Two-sided bounds on the three lowest M = 0⁺ levels of charges −1, −1, +2 with masses 3, 1, ∞ in a plane

Particles 1, 2 and 3 have charges −1, −1, +2 and masses 3, 1, ∞, and move in a continuous plane, with 1/r potentials. With ħ = 1,
H = p₁²/6 + p₂²/2 − 2/r₁ − 2/r₂ + 1/r₁₂,
where r₁ and r₂ are measured from particle 3.
The M = 0⁺ sector has angular momentum 0 and even parity under reflection. Its continuum starts at E∞ = −24, the 1s energy of the pair (1, 3). Enclose its lowest levels E₁ ≤ E₂ ≤ E₃, relative to the binding energies Bₖ = E∞ − Eₖ.

Bounds and the final ranges are rounded outwards (lower ends down, upper ends up). Gaps, shortfalls and percentages in the text come from the printed numbers, unless stated otherwise.

Dropping the repulsion. Removing the positive term 1/r₁₂ lowers every level and leaves the hydrogenic energies −6/(n₁ − ½)² − 2/(n₂ − ½)², of which those with both particles above 1s lie in the continuum. So E₁ ≥ −32.0000 (1s1s), E₂ ≥ −24.8889 (1s2s), E₃ ≥ −24.3200 (1s3s) and E₄ ≥ −24.1633 (1s4s). Particle 1's orbital is named first. The radial functions begin 1s ∝ exp(−12r₁), 1s ∝ exp(−4r₂), 2s ∝ (1 − (8/3)r₂) exp(−(4/3)r₂), 3s ∝ (1 − 3.2r₂ + 1.28r₂²) exp(−0.8r₂) and 4s ∝ (1 − (24/7)r₂ + 1.96r₂² − 0.249r₂³) exp(−(4/7)r₂).

Bazley's projection. Part of the repulsion can be put back: summed over the lowest j of these states, Cauchy–Schwarz gives 1/r₁₂ ≥ Σ |m⟩(D⁻¹)ₘₙ⟨n| with Dₘₙ = ⟨m|r₁₂|n⟩. For 1s1s, 1s2s, 1s3s and 1s4s,
D ≈ [0.268, −0.0787, −0.0334, −0.0197; −0.0787, 1.75, −0.560, −0.241; −0.0334, −0.560, 4.75, −1.37; −0.0197, −0.241, −1.37, 9.25],
D⁻¹ ≈ [3.80, 0.191, 0.0554, 0.0213; 0.191, 0.610, 0.0814, 0.0284; 0.0554, 0.0814, 0.231, 0.0365; 0.0213, 0.0284, 0.0365, 0.114],
whose diagonal keeps 56%, 72%, 75% and 71% of their mean repulsions 6.84, 0.844, 0.310 and 0.160. Adding such a matrix, unrounded, to the j energies and diagonalizing gives the bounds below, for some of the j tried. States left out keep their energies, and are named in brackets where they set a bound.
j | up to | E₁ ≥ | E₂ ≥ | E₃ ≥ | E₄ ≥
1 | 1s1s | −28.2715 | −24.8889 (1s2s) | −24.3200 (1s3s) | −24.1633 (1s4s)
2 | 1s2s | −28.2291 | −24.3200 (1s3s) | −24.3033 | −24.1633 (1s4s)
3 | 1s3s | −28.2203 | −24.3051 | −24.1633 (1s4s) | −24.0988 (1s5s)
4 | 1s4s | −28.2170 | −24.3040 | −24.0988 (1s5s) | −24.0969
5 | 1s5s | −28.2155 | −24.3035 | −24.0969 | −24.0662 (1s6s)
6 | 1s6s | −28.2147 | −24.3032 | −24.0969 | −24.0474 (1s7s)
7 | 1s7s | −28.2142 | −24.3031 | −24.0969 | −24.0468
9 | 1s9s | −28.2136 | −24.3029 | −24.0968 | −24.0468

Temple and Lehmann. Take the bound on E₄ as ρ = −24.0468. No level lies between E₃ and ρ, so (H − E₃)(H + 24.0468) ≥ 0. Any ψ with ⟨H⟩ < −24.0468 and variance σ² then gives E₃ ≥ ⟨H⟩ − σ²/(−24.0468 − ⟨H⟩). Temple's bound uses the third Rayleigh–Ritz function, and Lehmann's the function that maximizes the right-hand side, among
ψ = P(Ω) exp(−12r₁ − 0.52r₂) + P(Ω − 2) exp(−12r₁ − 2.5r₂) + P(Ω − 1) exp(−14r₁ − 14r₂),
where each P(n) is a polynomial of degree n in r₁, r₂, r₁₂ (absent for n < 0). In a plane 1/r isn't square-integrable, so ‖Hψ‖ is finite only if the poles cancel. P is therefore restricted so that each term has the logarithmic slopes −12 in r₁, −4 in r₂ and 1.5 in r₁₂ at every contact where it doesn't vanish. The first that qualifies is, to three digits,
(1 − 3.48r₂ + 1.5r₁₂ − 5.22r₂r₁₂) exp(−12r₁ − 0.52r₂).
For φ = exp(−12r₁ − 0.52r₂), with θᵢ the angle at particle i,
Hφ/φ ≈ −24.1352 − 1.74/r₂ + 1/r₁₂,
[H, r₁₂]φ/φ ≈ −2/(3r₁₂) + 4 cos θ₁ + 0.52 cos θ₂,
so a factor 1 + 1.5r₁₂ cancels φ's pole at r₁₂ = 0. The table gives the Ritz upper bound, that function's variance, the two lower bounds, and the gap from Lehmann to Ritz.
Ω | terms | Ritz | σ² | Temple | Lehmann | gap/B₃ | seconds
3 | 10 | −23.825 | 6.96 | – | – | – | 0.3
4 | 31 | −24.0818 | 0.0661 | −26.0 | −24.121 | 0.47 | 0.9
5 | 68 | −24.0831 | 0.00121 | −24.117 | −24.0898 | 0.081 | 1
6 | 123 | −24.0831 | 9.59e-5 | −24.0858 | −24.0848 | 0.020 | 2
7 | 199 | −24.08312 | 4.18e-5 | −24.0843 | −24.08390 | 0.0094 | 4
8 | 299 | −24.083129 | 2.27e-5 | −24.08376 | −24.08357 | 0.0053 | 9
Up to Ω = 3 the Ritz value exceeds −24.0468, so no lower bound is given. At Ω = 4, by the unrounded values, Lehmann gives up about 0.0036 in ⟨H⟩ to cut σ² from 0.0661 to 0.00134. Interval arithmetic certifies −24.08357 ≤ E₃ ≤ −24.083129, and the upper bound gives the scale B₃ ≈ 0.08313.

Where the slack in E₃ is. By quadrature, each range of the larger distance holds these shares of the Ritz function's probability and variance:
max(r₁, r₂) | probability at Ω = 6 | σ² at Ω = 4 | σ² at Ω = 6
below 0.02 | < 0.1% | 0.1% | 10.1%
0.02 to 0.4 | 0.3% | 52.4% | 84.2%
0.4 to 9 | 49.2% | 45.9% | 4.7%
9 to 20 | 50.2% | 1.6% | 0.8%
above 20 | 0.3% | < 0.1% | 0.2%

Level 2. The lower bound on E₃, rounded down, now serves as ρ = −24.084, with
ψ = P(Ω) exp(−12r₁ − 1.1r₂) + P(Ω − 2) exp(−12r₁ − 3.6r₂) + P(Ω − 1) exp(−14r₁ − 14r₂). Its first term has Hφ/φ ≈ −24.605 − 1.45/r₂ + 1/r₁₂.
Ω | terms | Ritz | σ² | Temple | Lehmann | gap/B₂ | seconds
2 | 2 | −22.30 | 145 | – | – | – | 0.2
3 | 10 | −24.2296 | 0.431 | −27.2 | −24.57 | 1.4 | 0.3
4 | 31 | −24.2367 | 0.0167 | −24.35 | −24.296 | 0.25 | 0.6
5 | 68 | −24.2369 | 0.00141 | −24.2462 | −24.2418 | 0.021 | 1
6 | 123 | −24.23693 | 3.51e-4 | −24.2393 | −24.2386 | 0.0070 | 2
7 | 199 | −24.23693 | 1.71e-4 | −24.2381 | −24.23774 | 0.0034 | 5
8 | 299 | −24.236939 | 9.78e-5 | −24.23758 | −24.23739 | 0.0019 | 10
Up to Ω = 2 the Ritz value exceeds −24.084, so no lower bound is given. At Ω = 3, by the unrounded values, Lehmann gives up about 0.014 in ⟨H⟩ to cut σ² from 0.431 to 0.0459. So −24.23739 ≤ E₂ ≤ −24.236939, and the upper bound gives the scale B₂ ≈ 0.2369.

Uncertified moments of three trial functions for E₂:
function | Ritz, Ω = 3 | Lehmann, Ω = 3 | Ritz, Ω = 8
⟨r₁⟩ | 0.08350 | 0.08333 | 0.08340
⟨r₂⟩ | 3.226 | 3.705 | 3.289
⟨r₁₂⟩ | 3.227 | 3.705 | 3.290
⟨1/r₁₂⟩ | 0.4590 | 0.3080 | 0.4543

Level 1. The lower bound on E₂, rounded down, now serves as ρ = −24.24, with
ψ = P(Ω) exp(−12r₁ − 4.7r₂) + P(Ω − 1) exp(−20r₁ − 20r₂). Its first term has Hφ/φ ≈ −35.045 + 0.35/r₂ + 1/r₁₂.
Ω | terms | Ritz | σ² | Temple | Lehmann | gap/B₁ | seconds
2 | 2 | −26.19 | 12.1 | −32.4 | −31.0 | 2.0 | 0.07
3 | 10 | −26.41 | 0.785 | −26.78 | −26.69 | 0.12 | 0.1
4 | 29 | −26.424 | 0.121 | −26.480 | −26.450 | 0.011 | 0.2
5 | 59 | −26.42525 | 0.01674 | −26.4330 | −26.4278 | 0.0011 | 0.4
6 | 102 | −26.42534 | 0.00359 | −26.4270 | −26.42620 | 3.5e-4 | 1
7 | 160 | −26.42535 | 0.00125 | −26.42593 | −26.42573 | 1.6e-4 | 3
8 | 235 | −26.42535 | 6.61e-4 | −26.42566 | −26.42557 | 9.1e-5 | 6
So −26.42557 ≤ E₁ ≤ −26.42535, and the upper bound gives the scale B₁ ≈ 2.425.

What mattered for E₁. With the space at Ω = 6 restricted in one way at a time, the unrounded bounds lie this far from the unrounded Ritz value at Ω = 8, in units of B₁:
restriction | terms | Ritz above | Lehmann below
full space | 102 | 4.5e-6 | 3.5e-4
without exp(−20r₁ − 20r₂) | 64 | 4.6e-5 | 0.0088
Lifting the cusp conditions, at the price of an infinite variance, takes the Ritz excess from 4.8e-4 to 1.7e-4 at Ω = 4 (55 terms), from 4.4e-5 to 1.8e-5 at Ω = 5 (91 terms) and from 4.5e-6 to 1.8e-6 at Ω = 6 (140 terms).

Bazley's slack. At j = 9, with an eigenvector of about 0.999 1s1s − 0.049 1s2s − 0.014 1s3s − 0.0061 1s4s + …, the bound E₁ ≥ −28.2136 falls short of the best upper bound by 0.74 B₁. By the unrounded bounds, adding the single state 2s2s recovers 0.0014% of the shortfall and 2p2p 0.046%. Adding 2s3s recovers under 0.001%. These gains needn't add, and these states together recover 0.054%.

What follows. Far out, particle 2 feels −1/r, so B = 0.5/ν² defines an effective quantum number ν. The last 3 columns show how far each lower bound falls short of the best upper one, divided by that level's scale.
k | Bₖ | ν | no repulsion | Bazley | Lehmann
1 | 2.42535 to 2.42557 | 0.454 to 0.455 | 2.3 | 0.74 | 9.1e-5
2 | 0.236939 to 0.237390 | 1.451 to 1.453 | 2.8 | 0.28 | 0.0019
3 | 0.083129 to 0.083570 | 2.446 to 2.453 | 2.8 | 0.16 | 0.0053